Slowest relaxation of collisions that conserve two charges

N particles react by
A + C ⇌ 2B, k = 9 forward, 2 back
A + E ⇌ B + D, k = 3 forward, 2 back
B + E ⇌ C + D, k = 1 forward, 3 back
at rates k·nn′/N, or k·n(n − 1)/N for like reactants. Bound the master equation's least nonzero decay rate Δ, over all compositions, as N → ∞.

All bounds are rounded outwards (lower ones down, upper ones up).

Write dp/dt = −Hp/N. Detailed balance holds at A:B:C:D:E = 2:3:1:3:3, so H is similar to a sum of positive terms hᵢⱼ, one for each pair of particles. It conserves n(B) + 2n(C) − n(D) and n(B) + 2n(C) + n(E). Two particles: H = [[9,−4], [−9,4]] on AC,BB; H = [[3,−2], [−3,2]] on AE,BD; H = [[1,−3], [−1,3]] on BE,CD; and H = 0 on any other pair. So a pair term has norm 13.

Upper bounds. The fractions obey a′ = −9ac − 3ae + 2b² + 2bd, b′ = 18ac + 3ae − 4b² − 2bd − be + 3cd, c′ = −9ac + 2b² + be − 3cd, d′ = 3ae − 2bd + be − 3cd, e′ = −3ae + 2bd − be + 3cd. Near an equilibrium, linear observables are eigenfunctions up to an error of order 1/√N, so each nonzero eigenvalue x of the linearized dynamics is at least Δ. Among the species present, its matrix is minus the Jacobian. For absent species it is instead minus the rate matrix of one such particle in that background, which counts as lost when a reaction leaves two of them. A search for equilibria with low x gave these examples. By composition A:B:C:D:E,
0:0:0:1:0 has [[0,0,0,0,0], [0,2,0,0,0], [0,0,3,0,0], [0,0,0,0,0], [0,0,0,0,0]], x³(x − 2)(x − 3) = 0, so Δ ≤ 2.
0:0:0:0:1 has [[3,0,0,0,0], [0,1,0,0,0], [0,0,0,0,0], [0,0,0,0,0], [0,0,0,0,0]], x³(x − 1)(x − 3) = 0, so Δ ≤ 1.
1:0:0:9:0 has [[0,0,0,0,0], [0,18,0,0,−3], [0,0,36,0,0], [0,0,0,0,0], [0,−18,0,0,3]]/10, x³(10x − 21)(5x − 18) = 0, so Δ ≤ 21/10.
0:0:1:0:18 has [[63,0,0,0,0], [0,18,0,−3,0], [0,0,0,0,0], [0,−18,0,3,0], [0,0,0,0,0]]/19, x³(19x − 21)(19x − 63) = 0, so Δ ≤ 21/19.
0:0:0:1:6 has [[18,−2,0,0,0], [−18,8,−3,0,0], [0,−6,3,0,0], [0,0,0,0,0], [0,0,0,0,0]]/7, x³(7x − 8)(x − 3) = 0, so Δ ≤ 8/7.
2:3:1:18:18 has [[21,−16,6,−2,2], [−24,26,−30,1,−1], [3,−10,24,1,−1], [−18,6,18,3,−3], [18,−6,−18,−3,3]]/14, x³(98x² − 539x + 639) = 0, so Δ ≤ (77 − √817)/28 ≤ 1.730.

Lower bounds. H² sums products of pair terms that coincide (≥ 0), share one particle (T) or are disjoint (R ≥ 0). If T + tR ≥ κH for n particles and some fixed t, averaging over the n-subsets of N particles gives T + tR(n − 3)/(N − 3) ≥ κH(N − 2)/(n − 2). For large N the left side is at most H², so Δ ≥ κ/(n − 2). For n = 3, κ is the least generalized eigenvalue away from the zero mode. On the classes of connected states on which H acts, leaving out repeated spectra:
AAC,ABB: H = [[18,−4], [−18,4]], T = [[162,−36], [−162,36]], κ = 9
AAE,ABD: H = [[6,−2], [−6,2]], T = [[18,−6], [−18,6]], κ = 3
ABC,BBB: H = [[9,−12], [−9,12]], T = [[72,−96], [−72,96]], κ = 8
ABE,ACD,BBD: H = [[4,−3,−4], [−1,12,−4], [−3,−9,8]], T = [[12,0,−16], [0,54,−24], [−12,−54,40]], 5κ² − 40κ + 72 = 0, κ = (20 − 2√10)/5
ACE,BBE,BCD: H = [[12,−4,−2], [−9,6,−3], [−3,−2,5]], T = [[54,−16,−12], [−36,18,−3], [−18,−2,15]], κ² − 7κ + 11 = 0, κ = (7 − √5)/2
ADE,BDD: H = [[3,−4], [−3,4]], T = [[6,−8], [−6,8]], κ = 2
AEE,BDE,CDD: H = [[6,−2,0], [−6,3,−6], [0,−1,6]], T = [[18,−8,12], [−24,13,−30], [6,−5,18]], κ² − 6κ + 7 = 0, κ = 3 − √2
BEE,CDE: H = [[2,−3], [−2,3]], T = [[2,−3], [−2,3]], κ = 1
So Δ ≥ 1.

Lower bounds on Δ as n grows. Knabe's version uses only the n-particle gap ε and the pair term's norm, and the other columns are κ/(n − 2):
n | largest matrix | gap ε of H ≥ | Knabe (ε − 13)/(n − 2) | t = 0 | t = 1 | t = 100 | seconds
3 | 3 | 5 | none | 1 | 1 | 1 | 0.07
4 | 4 | 6 | none | 1 | 1 | 1 | 0.1
5 | 6 | 7 | none | 1 | 1 | 1 | 0.2
7 | 9 | 9 | none | 1 | 1 | 1 | 0.5
10 | 16 | 12 | none | 1 | 1 | 1 | 1
15 | 31 | 17 | 4/13 | 1 | 1 | 1 | 3

So Δ = 1 exactly. A worst state (uncertified) at n = 15, t = 100 has mean composition ≈0:6:1:1:92%, against 0:0:0:0:100% for the best equilibrium above.